Blume–Capel model on the breathing kagome lattice, with J₁, J₂, J₃, h and D

The infinite breathing kagome lattice has sites (0,0), (2,0), (0,2), repeated with periods (5,0) and (0,5), with metric R² = x² + xy + y². Each site has a spin S = 0 or ±1, and H = Σ J SᵢSⱼ + Σ D Sᵢ² − Σ h Sᵢ, counting each pair once, with couplings labelled by symmetry class.

class | R² | example | pairs per site
1 | 4 | (0,0) to (2,0) | 1
2 | 9 | (−3,0) to (0,0) | 1
3 | 19 | (−3,0) to (0,2) | 2

Bound the ground-state energy per site, E₀, for (J₁, J₂, J₃, h, D) = (4, −1, 1, 5, 1), (8, −8, 6, 1, 13), (−8, 3, 1, 1, 2) and (3, −2, −1, 2, 2).

With spatial averages M = ⟨S⟩, Q = ⟨S²⟩ and C = ⟨SᵢSⱼ⟩, the energy per site is E = J₁C₁ + J₂C₂ + 2J₃C₃ − hM + DQ. An inequality that holds in every state of a small cluster can be averaged over all the cluster's symmetry images. That makes it a linear constraint on these moments in any configuration, periodic or not. Below, a, b, c, … are the values on a cluster's sites, in order, and brackets give the classes of their pairs. Each step adds a constraint that the last optimum violates, and minimizes E again. The steps were picked from a wider search, with the final certificate known.

For (4, −1, 1, 5, 1), E = −5M + Q + 4C₁ − C₂ + 2C₃. Term by term, E ≥ −12 at the moments (M, Q, C₁, C₂, C₃) = (1, 0, −1, 1, −1).
On the site a (0,0), the integer N = a has ⟨N⟩ = M and ⟨N²⟩ = Q, so N(N−1) ≥ 0 gives L₁ = −M + Q ≥ 0. It was −1 at the last optimum; now linear programming gives E ≥ −11 at (1, 1, −1, 1, −1).
On (0,0), (2,0) [in class 1], (a+b)(a+b−1) ≥ 0 gives L₂ = −M + Q + C₁ ≥ 0. It was −1; now E ≥ −7 at (1, 1, 0, 1, −1).
On (−3,0), (0,2) [in class 3], (a+b)(a+b−1) ≥ 0 gives L₃ = −M + Q + C₃ ≥ 0. It was −1; now E ≥ −6 at (0, 1, −1, 1, −1).
On the equilateral triangle a (5,0), b (0,2), c (2,5) [all pairs in class 3], (a+b+c)(a+b+c−1) ≥ 0 gives L₄ = −M + Q + 2C₃ ≥ 0. It was −1; now E ≥ −5 at (1, 1, 0, 1, 0).
On the sites of L₂, −a − b + ab ≥ −1 in all 3² states, so L₅ = 1 − 2M + C₁ ≥ 0. It was −1, but (0, 1, −1, 1, −1/2) still reaches −5.
On (0,0), (2,0), (0,2) [all pairs in class 1], (a+b+c)(a+b+c−1) ≥ 0 gives L₆ = −M + Q + 2C₁ ≥ 0. It was −1; now E ≥ −11/3 at (1/3, 1, −1/3, 1, −1/3).
The certificate is E + 11/3 = L₄ + (4/3)L₅ + (4/3)L₆ + (4/3)(1 − Q) + (1 − C₂), in which no term is negative. From above, a search of periodic cells suggests S = −1 where x − y ≡ 0 mod 3; otherwise S = +1 (9-site cell). Per cell SᵢSⱼ sums to −3 over 9, 9 over 9 and −6 over 18 pairs, which matches the optimum, so E₀ = −11/3.
Relative to the ordering energy (a uniformly random configuration’s energy minus this one’s), 2/3 + 11/3 = 13/3, the gap went 192%, 169%, 77%, 54%, 31%, 31%, 0, and dropping one constraint reopens it to 15% (L₄), 31% (L₅) or 31% (L₆). The simpler choice of S = −1 where y ≡ 2 mod 5; otherwise S = +1 (3-site cell) has moments (1/3, 1, −1/3, −1/3, −1/3), so the certificate's nonzero term is 1 − C₂ = 4/3, and it lies 4/3 above the lower bound.

For (8, −8, 6, 1, 13), E = −M + 13Q + 8C₁ − 8C₂ + 12C₃. With L₁ to L₆, E ≥ −17 at (−1, 0, −1/2, 1, −1/2).
On (−3,0), (0,0) [in class 2], (b−a)(b−a−1) ≥ 0 gives L₇ = Q − C₂ ≥ 0. It was −1; now E ≥ −14 at (−1, 1, −1, 1, −1).
On the sites of L₂, (a+b)(a+b+1) ≥ 0 gives L₈ = M + Q + C₁ ≥ 0. It was −1; now E ≥ −8 at (−1/3, 1, −2/3, 1, −2/3).
On the sites of L₆, (a+b+c)(a+b+c+1) ≥ 0 gives L₉ = M + Q + 2C₁ ≥ 0. It was −2/3; now E ≥ −6 at (−1, 1, 0, 1, −1).
On the sites of L₄, ab + ac + bc ≥ −1 in all 3³ states, so L₁₀ = 1 + 3C₃ ≥ 0. It was −2; now E ≥ −10/3 at (0, 2/3, −1/3, 2/3, −1/3).
The certificate is E + 10/3 = L₄ + 2L₆ + 8L₇ + 2L₉ + (10/3)L₁₀. Take S = −1 where x − y ≡ 0 mod 3; S = +1 for 2; otherwise S = 0 (9-site cell). Per cell SᵢSⱼ sums to −3 over 9, 6 over 9 and −6 over 18 pairs, which matches the optimum, so E₀ = −10/3.
Relative to the ordering energy, 26/3 + 10/3 = 12, the gap went 114%, 89%, 39%, 22%, 0, and dropping one constraint reopens it to 2.8% (L₄), 7.4% (L₆), 39% (L₇), 5.6% (L₉) or 22% (L₁₀). For general couplings the multipliers are (2J₂ + 2D − J₁)/2 on L₄, (J₁ − J₂ + h − D)/2 on L₆, −J₂ on L₇, (J₂ − h + D)/2 on L₉ and (J₁ − 2J₂ + 2J₃ − 2D)/3 on L₁₀. Varying J₃ alone, the proof holds for J₃ ≥ 1.

For (−8, 3, 1, 1, 2), E = −M + 2Q − 8C₁ + 3C₂ + 2C₃. With L₁ to L₁₀, E ≥ −11 at (0, 0, 1, −1, 0).
On the sites of L₂, (a−b)(a−b−1) ≥ 0 gives L₁₁ = Q − C₁ ≥ 0. It was −1; now E ≥ −10 at (1, 1, 1, −1, 0).
On (0,−3), (−3,0), (0,0) [all pairs in class 2], (a+b+c)(a+b+c−1) ≥ 0 gives L₁₂ = −M + Q + 2C₂ ≥ 0. It was −2; now E ≥ −26/3 at (−1, 1, 1, −1, −1/3).
On the sites of L₃, (a+b)(a+b+1) ≥ 0 gives L₁₃ = M + Q + C₃ ≥ 0. It was −1/3; now E ≥ −17/2 at (−2/3, 1, 1, −5/6, −1/3).
On the sites of L₄, (a+b+c)(a+b+c+1) ≥ 0 gives L₁₄ = M + Q + 2C₃ ≥ 0. It was −1/3; now E ≥ −25/3 at (−1/3, 1, 1, −2/3, −1/3).
On the sites of L₁₂, ab + ac + bc ≥ −1 in all 3³ states, so L₁₅ = 1 + 3C₂ ≥ 0. It was −1; now E ≥ −8 at (1/3, 1, 1, −1/3, −1/3).
The certificate is E + 8 = (2/3)L₁₀ + L₁₁ + L₁₂ + (1/3)L₁₅ + 7(1 − C₁). Take S = −1 where x − y ≡ 0, 2, 13 mod 15; otherwise S = +1 (9-site cell). Per cell SᵢSⱼ sums to 9 over 9, −3 over 9 and −6 over 18 pairs, which matches the optimum, so E₀ = −8.
Relative to the ordering energy, 4/3 + 8 = 28/3, the gap went 32%, 21%, 7.1%, 5.4%, 3.6%, 0, and dropping one constraint reopens it to 3.6% (L₁₁) or 3.6% (L₁₅). Dropping just L₁₀ or L₁₂ costs nothing. For general couplings the multipliers are 2J₃/3 on L₁₀, D − h on L₁₁, h on L₁₂, (J₂ − 2h)/3 on L₁₅ and h − J₁ − D on (1 − C₁). Varying h alone, the proof holds for 0 ≤ h ≤ 3/2.

For (3, −2, −1, 2, 2), E = −2M + 2Q + 3C₁ − 2C₂ − 2C₃. With L₁ to L₁₅, E ≥ −11/3 at (1/3, 1, −1/3, 1, 1).
On (−3,0), (0,0), (0,2) [bc in class 1; ab in 2; ac in 3], (b+c−a)(b+c−a−1) ≥ 0 gives L₁₆ = −M + 3Q + 2C₁ − 2C₂ − 2C₃ ≥ 0. It was −2; now E ≥ −5/3 at (1/3, 1, −1/3, 1, 0).
On the sites of L₁₆, −ab − ac + bc ≥ −1 in all 3³ states, so L₁₇ = 1 + C₁ − C₂ − C₃ ≥ 0. It was −1/3; now E ≥ −7/5 at (2/5, 4/5, −1/5, 4/5, 0).
On the sites of L₆, (a+b+c−1)(a+b+c−2) ≥ 0 gives L₁₈ = 2 − 9M + 3Q + 6C₁ ≥ 0. It was −2/5; now E ≥ −4/3 at (1/2, 5/6, 0, 5/6, 1/6).
On a (2,0), b (5,0), c (0,2), d (5,2), e (0,5) [ac, bd in 1; ab, ce in 2; ad, ae, bc, de in 3; be, cd in a further class 4′, with R² = 25], N = b+d+e−a−c has ⟨N⟩ = M and ⟨N²⟩ = 5Q + 4C₁ − 4C₂ − 4C₃, so N(N−1) ≥ 0 gives L₁₉ = −M + 5Q + 4C₁ − 4C₂ − 4C₃ ≥ 0. It was −1/3; now E ≥ −11/9 at (4/9, 8/9, −1/9, 8/9, 0).
The certificate is E + 11/9 = (1/3)L₅ + (2/3)L₁₇ + (1/9)L₁₈ + (1/3)L₁₉. Take S = 0 at (0,−18), (2,−10), (10,−10), (−8,0), (0,0), (7,5), (−5,12); S = −1 at (5,−8), (−5,−5), (2,−5), (5,−5), (10,−3), (−18,0), (7,0), (10,0), (17,0), (20,0), (−5,2), (−8,5), (−5,5), (10,7), (7,10), (−10,12), (0,12), (0,15); otherwise S = +1, with periods (15,15), (−15,30) (81-site cell). Per cell SᵢSⱼ sums to −5 over 81, 67 over 81 and 18 over 162 pairs, and the moments are (38/81, 74/81, −5/81, 67/81, 1/9), so −11/9 ≤ E₀ ≤ −95/81. The gap, (1/9)·(4/27) + (1/3)·(8/81) = 4/81, comes from L₁₈ = 4/27 and L₁₉ = 8/81. The search did not close it.
Relative to the ordering energy, 4/3 + 95/81 = 203/81, the gap went 99.5%, 20%, 9.1%, 6.4%, 2.0%, and dropping one constraint widens it to 6.4% (L₅), 6.4% (L₁₇), 3.1% (L₁₈) or 6.4% (L₁₉). The simpler choice of S = 0 at (0,0); S = −1 at (5,2), (2,5), (5,5); otherwise S = +1, with periods (10,0), (0,10) (12-site cell) has moments (5/12, 11/12, −1/6, 5/6, 0), so the certificate's nonzero term is L₁₉ = 1/6, and it lies (1/3)·(1/6) = 1/18 above the lower bound.

The searches whose results were kept took 1 s.